Borromean windows of ABCD and its parts, in exponential wells

Particles move in the three-dimensional continuum at zero total momentum, with H = Σkᵢpᵢ² + gΣxᵢⱼ v(rᵢⱼ), p = −i∇ and v(r) = −exp(−r). Here k = ħ²/2m is 1/2 for A, 1 for B, 1 for C and 1/5 for D, and x is 1 for AB, 1 for AC, 0.47 for AD, 1.3 for BC, 0.64 for BD and 0.8 for CD. For ABC, ABD, ACD, BCD and ABCD, numbered as written, bound the critical g above which H has negative spectrum. Which can be bound while none of their parts is?

Bounds are rounded outwards (lower ones down, upper ones up), which can only narrow a proved window. The table's ratios come from the printed bounds, and are also rounded outwards.

Counting nodes at zero energy shows that p² + gv first binds at g₀ ∈ [1.4457, 1.4458]. So a pair binds at g₀(kᵢ + kⱼ)/x, which is in [2.168, 2.169] for AB, [2.168, 2.169] for AC, [2.153, 2.154] for AD, [2.224, 2.225] for BC, [2.710, 2.711] for BD and [2.168, 2.169] for CD.
If the kinetic energy T is at least Σaᵢⱼpᵢⱼ², with each pᵢⱼ conjugate to rᵢⱼ, then H ≥ 0 for g ≤ g₀ min(a/x). The naive shares (kᵢ + kⱼ)/(number of bodies − 1) drop each pair's overall motion, and Hall and Post's (kᵢ + kⱼ)(mᵢ + mⱼ)/Σm do not. Better still, take a simplex with squared edges Dᵢⱼ, put (Dⱼₗ − Dᵢₗ)/2Dᵢⱼ of each spectator's pₗ into pᵢⱼ, match T whenever pᵢ = −pⱼ and the rest vanish, and tune D until a is nearly proportional to x. Shares and their equations are exact rationals, used unrounded, and decimals of a/x are rounded down. In the other direction, a trial state has negative energy above g = ⟨T⟩/⟨−Σxv⟩.

ABC. For AB, AC and BC, the naive a/x = (3/4, 3/4, 10/13) gives 1.084, and Hall and Post's (9/8, 9/8, 10/13) gives 1.112. Edges D₁₂ = 17, D₁₃ = 17 and D₂₃ = 20 give p₁₂ = (p₁ − p₂)/2 + (3/34)p₃, p₁₃ = (p₁ − p₃)/2 + (3/34)p₂ and p₂₃ = (p₂ − p₃)/2. Matching needs
a₁₂ + (49/289) a₁₃ + (1/4) a₂₃ = 3/2
(49/289) a₁₂ + a₁₃ + (1/4) a₂₃ = 3/2
(100/289) a₁₂ + (100/289) a₁₃ + a₂₃ = 2
so T = (289/288) p₁₂² + (289/288) p₁₃² + (47/36) p₂₃². Now a/x ≥ (1.003, 1.003, 1.004), and nothing binds up to 1.450. A Gaussian with ⟨r²⟩ ≈ (14.3, 14.3, 16.6) has ⟨T⟩ ≤ 0.4933 and ⟨Σxv⟩ ≤ −0.2247, so its energy is negative from g = 2.196.

ABD. For AB, AD and BD, the naive a/x = (3/4, 35/47, 15/16) gives 1.076, and Hall and Post's (9/16, 1.303, 45/32) gives only 0.813. Edges D₁₂ = 51, D₁₃ = 34 and D₂₃ = 48 give p₁₂ = (p₁ − p₂)/2 + (7/51)p₃, p₁₃ = (p₁ − p₃)/2 − (3/68)p₂ and p₂₃ = (p₂ − p₃)/2 − (17/96)p₁. Matching needs
a₁₂ + 0.2961 a₁₃ + 0.4584 a₂₃ ≈ 1.5
0.1316 a₁₂ + a₁₃ + 0.1043 a₂₃ ≈ 0.7
0.4061 a₁₂ + 0.2078 a₁₃ + a₂₃ ≈ 1.2
so T ≈ 1.046 p₁₂² + 0.4922 p₁₃² + 0.6730 p₂₃². Now a/x ≥ (1.045, 1.047, 1.051), and nothing binds up to 1.510. A Gaussian with ⟨r²⟩ ≈ (16.8, 12.0, 16.1) has ⟨T⟩ ≤ 0.3267 and ⟨Σxv⟩ ≤ −0.1422, so its energy is negative from g = 2.298.

ACD. For AC, AD and CD, the naive a/x = (3/4, 35/47, 3/4) gives 1.076, and Hall and Post's (9/16, 1.303, 9/8) gives only 0.813. Edges D₁₂ = 54, D₁₃ = 37 and D₂₃ = 47 give p₁₂ = (p₁ − p₂)/2 + (5/54)p₃, p₁₃ = (p₁ − p₃)/2 − (7/74)p₂ and p₂₃ = (p₂ − p₃)/2 − (17/94)p₁. Matching needs
a₁₂ + 0.3535 a₁₃ + 0.4636 a₂₃ ≈ 1.5
0.1660 a₁₂ + a₁₃ + 0.1019 a₂₃ ≈ 0.7
0.3512 a₁₂ + 0.1644 a₁₃ + a₂₃ ≈ 1.2
so T ≈ 0.9754 p₁₂² + 0.4584 p₁₃² + 0.7821 p₂₃². Now a/x ≥ (0.9753, 0.9754, 0.9776), and nothing binds up to 1.409. A Gaussian with ⟨r²⟩ ≈ (17.2, 12.3, 15.1) has ⟨T⟩ ≤ 0.3280 and ⟨Σxv⟩ ≤ −0.1533, so its energy is negative from g = 2.140.

BCD. For BC, BD and CD, the naive a/x = (10/13, 15/16, 3/4) gives 1.084, and Hall and Post's (0.4395, 45/28, 9/7) gives only 0.635. Edges D₁₂ = 11, D₁₃ = 9 and D₂₃ = 8 give p₁₂ = (p₁ − p₂)/2 − (1/22)p₃, p₁₃ = (p₁ − p₃)/2 − (1/6)p₂ and p₂₃ = (p₂ − p₃)/2 − (1/8)p₁. Matching needs
a₁₂ + (4/9) a₁₃ + (25/64) a₂₃ = 2
0.2975 a₁₂ + a₁₃ + (9/64) a₂₃ ≈ 1.2
0.2066 a₁₂ + (1/9) a₁₃ + a₂₃ ≈ 1.2
so T ≈ 1.372 p₁₂² + 0.6735 p₁₃² + 0.8417 p₂₃². Now a/x ≥ (1.055, 1.052, 1.052), and nothing binds up to 1.520. A Gaussian with ⟨r²⟩ ≈ (17.4, 14.4, 13.1) has ⟨T⟩ ≤ 0.4275 and ⟨Σxv⟩ ≤ −0.1852, so its energy is negative from g = 2.309.

ABCD. For AB, AC, AD, BC, BD and CD, the naive a/x = (1/2, 1/2, 0.4964, 20/39, 5/8, 1/2) gives 0.717, and Hall and Post's (1/2, 1/2, 1.158, 0.3418, 5/4, 1) gives only 0.494. Edges D₁₂ = 76, D₁₃ = 72, D₁₄ = 50, D₂₃ = 88, D₂₄ = 69 and D₃₄ = 63 give p₁₂ = (p₁ − p₂)/2 + (2/19)p₃ + (1/8)p₄, p₁₃ = (p₁ − p₃)/2 + (1/12)p₂ + (13/144)p₄, p₁₄ = (p₁ − p₄)/2 − (7/100)p₂ − (9/100)p₃, p₂₃ = (p₂ − p₃)/2 − (1/44)p₁ − (3/88)p₄, p₂₄ = (p₂ − p₄)/2 − (13/69)p₁ − (25/138)p₃ and p₃₄ = (p₃ − p₄)/2 − (11/63)p₁ − (19/126)p₂. Matching needs
a₁₂ + 0.1736 a₁₃ + 0.3249 a₁₄ + 0.2732 a₂₃ + 0.4739 a₂₄ + 0.00057 a₃₄ ≈ 1.5
0.1558 a₁₂ + a₁₃ + 0.3481 a₁₄ + 0.2278 a₂₃ + (5.3×10⁻⁵) a₂₄ + 0.4551 a₃₄ ≈ 1.5
(9/64) a₁₂ + 0.1679 a₁₃ + a₁₄ + 0.00013 a₂₃ + 0.0971 a₂₄ + 0.1059 a₃₄ ≈ 0.7
0.3663 a₁₂ + 0.3403 a₁₃ + 0.00040 a₁₄ + a₂₃ + 0.4640 a₂₄ + 0.4235 a₃₄ ≈ 2
(25/64) a₁₂ + (4.8×10⁻⁵) a₁₃ + 0.1849 a₁₄ + 0.2853 a₂₃ + a₂₄ + 0.1219 a₃₄ ≈ 1.2
0.00039 a₁₂ + 0.3484 a₁₃ + 0.1681 a₁₄ + 0.2171 a₂₃ + 0.1017 a₂₄ + a₃₄ ≈ 1.2
so T ≈ 0.7556 p₁₂² + 0.7557 p₁₃² + 0.3546 p₁₄² + 0.9808 p₂₃² + 0.4845 p₂₄² + 0.6146 p₃₄². Now a/x ≥ (0.7556, 0.7556, 0.7545, 0.7544, 0.7570, 0.7683), and nothing binds up to 1.090. A Gaussian with ⟨r²⟩ ≈ (16.0, 15.5, 11.1, 18.4, 14.7, 13.7) has ⟨T⟩ ≤ 0.5830 and ⟨Σxv⟩ ≤ −0.3510, so its energy is negative from g = 1.661.

Sums of correlated Gaussians (their number and time in brackets) give upper bounds. The last column is the critical g relative to the g at which one of the cluster's pairs first binds, so it is at most 1.
cluster | critical g ≥ | ≤, small basis | ≤, large basis | ratio
ABC | 1.450 | 1.775 (8, 0.1 s) | 1.743 (32, 0.9 s) | [0.668, 0.804]
ABD | 1.510 | 1.849 (8, 0.1 s) | 1.816 (32, 0.7 s) | [0.701, 0.844]
ACD | 1.409 | 1.726 (8, 0.1 s) | 1.697 (32, 0.7 s) | [0.654, 0.789]
BCD | 1.520 | 1.860 (8, 0.1 s) | 1.828 (32, 0.8 s) | [0.700, 0.844]
ABCD | 1.090 | 1.428 (10, 0.2 s) | 1.403 (48, 3.8 s) | [0.506, 0.652]
ABC is bound with no bound part for 1.743 < g ≤ 2.168. ABD is bound with no bound part for 1.816 < g ≤ 2.153. ACD is bound with no bound part for 1.697 < g ≤ 2.153. BCD is bound with no bound part for 1.828 < g ≤ 2.168. ABCD is bound with no bound part for 1.403 < g ≤ 1.409.